Ground-state bootstrap of a Fermi–Pasta–Ulam–Tsingou chain with fixed ends

On the whole of ℝ², with ħ = 1, H = ½(p_x² + p_y²) + V and
  V = 0.5[x² + (y − x)² + y²] + 0.1[x⁴ + (y − x)⁴ + y⁴].
Bound the ground energy E₀ on both sides.

Bounds, including derived ones, are rounded outwards (lower ones down, upper ones up). Widths, growth factors and percentages come from the printed numbers, and keep two significant digits.

Expanded, V = 0.2x⁴ − 0.4x³y + 0.6x²y² − 0.4xy³ + 0.2y⁴ + x² − xy + y². The ground state is invariant under (x, y) → (−x, −y) and (x, y) → (y, x). The partial derivatives of V are
  V_x = 0.8x³ − 1.2x²y + 1.2xy² − 0.4y³ + 2x − y
  V_y = −0.4x³ + 1.2x²y − 1.2xy² + 0.8y³ − x + 2y
Stationarity, ⟨[H, O]⟩ = 0, gives
  O = xp_x: ⟨p_x²⟩ = 0.8⟨x⁴⟩ − 1.2⟨x³y⟩ + 1.2⟨x²y²⟩ − 0.4⟨xy³⟩ + 2⟨x²⟩ − ⟨xy⟩
So E₀ = ⟨ε⟩, with ε = 0.6x⁴ − 1.2x³y + 1.8x²y² − 1.2xy³ + 0.6y⁴ + 2x² − 2xy + 2y².

Every state has ⟨O†O⟩ ≥ 0, and the ground state also has ⟨O†[H, O]⟩ ≥ 0, as O cannot lower its energy. For O = ∂_x + W, with a polynomial W, these are ⟨P⟩ ≥ 0 and ⟨N⟩ ≥ 0, where
  P = xV_x + W² − W_x, N = ½V_xx − 2WV_x + 0.5|∇W|², and likewise in the other variables.

From below:
  O = ∂_x + 1.5x − 0.4y: P₁ = 0.8x⁴ − 1.2x³y + 1.2x²y² − 0.4xy³ + 4.25x² − 2.2xy + 0.16y² − 1.5
  O = ∂_y − 0.4x + 1.5y: P₂ = −0.4x³y + 1.2x²y² − 1.2xy³ + 0.8y⁴ + 0.16x² − 2.2xy + 4.25y² − 1.5
  ε − 0.5P₁ − 0.5P₂ = 0.2x⁴ − 0.4x³y + 0.6x²y² − 0.4xy³ + 0.2y⁴ − 0.205x² + 0.2xy − 0.205y² + 1.5
This equals 1.442 + vᵀGv, where the positive pivots of G's Gaussian elimination show that it is a sum of squares:
  v = (y², xy, x², 1), G = [0.2, −0.2, 0.19, −0.1025; −0.2, 0.22, −0.2, 0.1; 0.19, −0.2, 0.2, −0.1025; −0.1025, 0.1, −0.1025, 0.058], pivots ≈ 0.20, 0.020, 0.015, 0.0024
Hence E₀ ≥ 1.442.

From above:
  O = ∂_x + 1.8x − 0.1y: N₃ = −2.88x⁴ + 4.48x³y − 4.56x²y² + 1.68xy³ − 0.08y⁴ − 6x² + 2.8xy + 0.4y² + 2.625
  O = ∂_y − 0.1x + 1.8y: N₄ = −0.08x⁴ + 1.68x³y − 4.56x²y² + 4.48xy³ − 2.88y⁴ + 0.4x² + 2.8xy − 6y² + 2.625
  −ε − 0.3N₃ − 0.3N₄ = 0.288x⁴ − 0.648x³y + 0.936x²y² − 0.648xy³ + 0.288y⁴ − 0.32x² + 0.32xy − 0.32y² − 1.575
This equals −1.7 + vᵀGv:
  v = (y², xy, x², 1), G = [0.288, −0.324, 0.25, −0.16; −0.324, 0.436, −0.324, 0.16; 0.25, −0.324, 0.288, −0.16; −0.16, 0.16, −0.16, 0.125], pivots ≈ 0.29, 0.072, 0.045, 0.0064
Hence E₀ ≤ 1.7.

Give weight 1 to x and y and weight 2 to each momentum. Both conditions, for all O up to a total weight, and stationarity, for products of two such O, form a semidefinite program in the moments. Its least and greatest ⟨H⟩ bound E₀, and its duals are checked exactly. The width between the bounds is relative to the zero-point energy, E₀ − min V ≈ 1.52.

constraints | free moments | lower | upper | width | seconds
⟨V⟩ with position moments only | 5 | 0 | none | — | 0.03
weight 2, without ⟨O†[H, O]⟩ ≥ 0 | 5 | 1.449 | none | — | 0.02
weight 2 (8 operators) | 5 | 1.449 | 1.615 | 0.11 | 0.04
weight 3 (16 operators) | 10 | 1.52019 | 1.5224 | 0.0015 | 0.06
weight 4 (30 operators) | 16 | 1.52032385 | 1.5203295 | 3.7×10⁻⁶ | 0.09
weight 5 (50 operators) | 25 | 1.52032402 | 1.52032404 | 1.3×10⁻⁸ | 0.2

Trial states give E₀ ≤ 1.592 (Hartree product) and E₀ ≤ 1.52032403 (44 oscillator states a variable). The bootstrap's upper bound passes the first at weight 3.

With constraints left out at weight 3, each bound's distance from the opposite end of the best interval, [1.52032402, 1.52032403], grows by the factor in brackets:

restriction | lower | upper
momenta appear in no product | 1.51943 (×6.7) | 1.615 (×46)
no O above weight 2 mixes variables | 1.5129 (×55) | 1.534 (×6.6)
⟨O†O⟩ only without momenta | 0.92 (×4500) | 1.615 (×46)
⟨O†[H, O]⟩ ≥ 0 only to weight 2, stationarity kept | 1.449 (×530) | 1.615 (×46)
⟨O†O⟩ only to weight 2 | 1.449 (×530) | 1.615 (×46)

The same constraints bound other means. The further columns are uncertified.

mean of | certified at weight 3 | a loose optimum at weight 2, without ⟨O†[H, O]⟩ ≥ 0 | Hartree product state
x² | [0.3298, 0.3310] | 0.35 | 0.29
xy | [0.0934, 0.0946] | 0.095 | 0 within 10⁻⁴
x⁴ | [0.3180, 0.3219] | 0.21 | 0.24
p_x² | [0.8242, 0.8259] | 0.76 | 0.87

The covariance of x and y is in [0.0934, 0.0946], so they are correlated. O = x + y − 0.02x³ − 0.02x²y − 0.02xy² − 0.02y³ has zero mean, ⟨O[H, O]⟩ ≤ 0.9421 and ⟨O²⟩ ≥ 0.7973, so E₁ − E₀ ≤ 1.182 (diagonalization gives 1.176). A Gaussian with variances 0.29 and 0.29 gives E₀ ≤ 1.5935, above the best upper bound by 4.8% of the zero-point energy.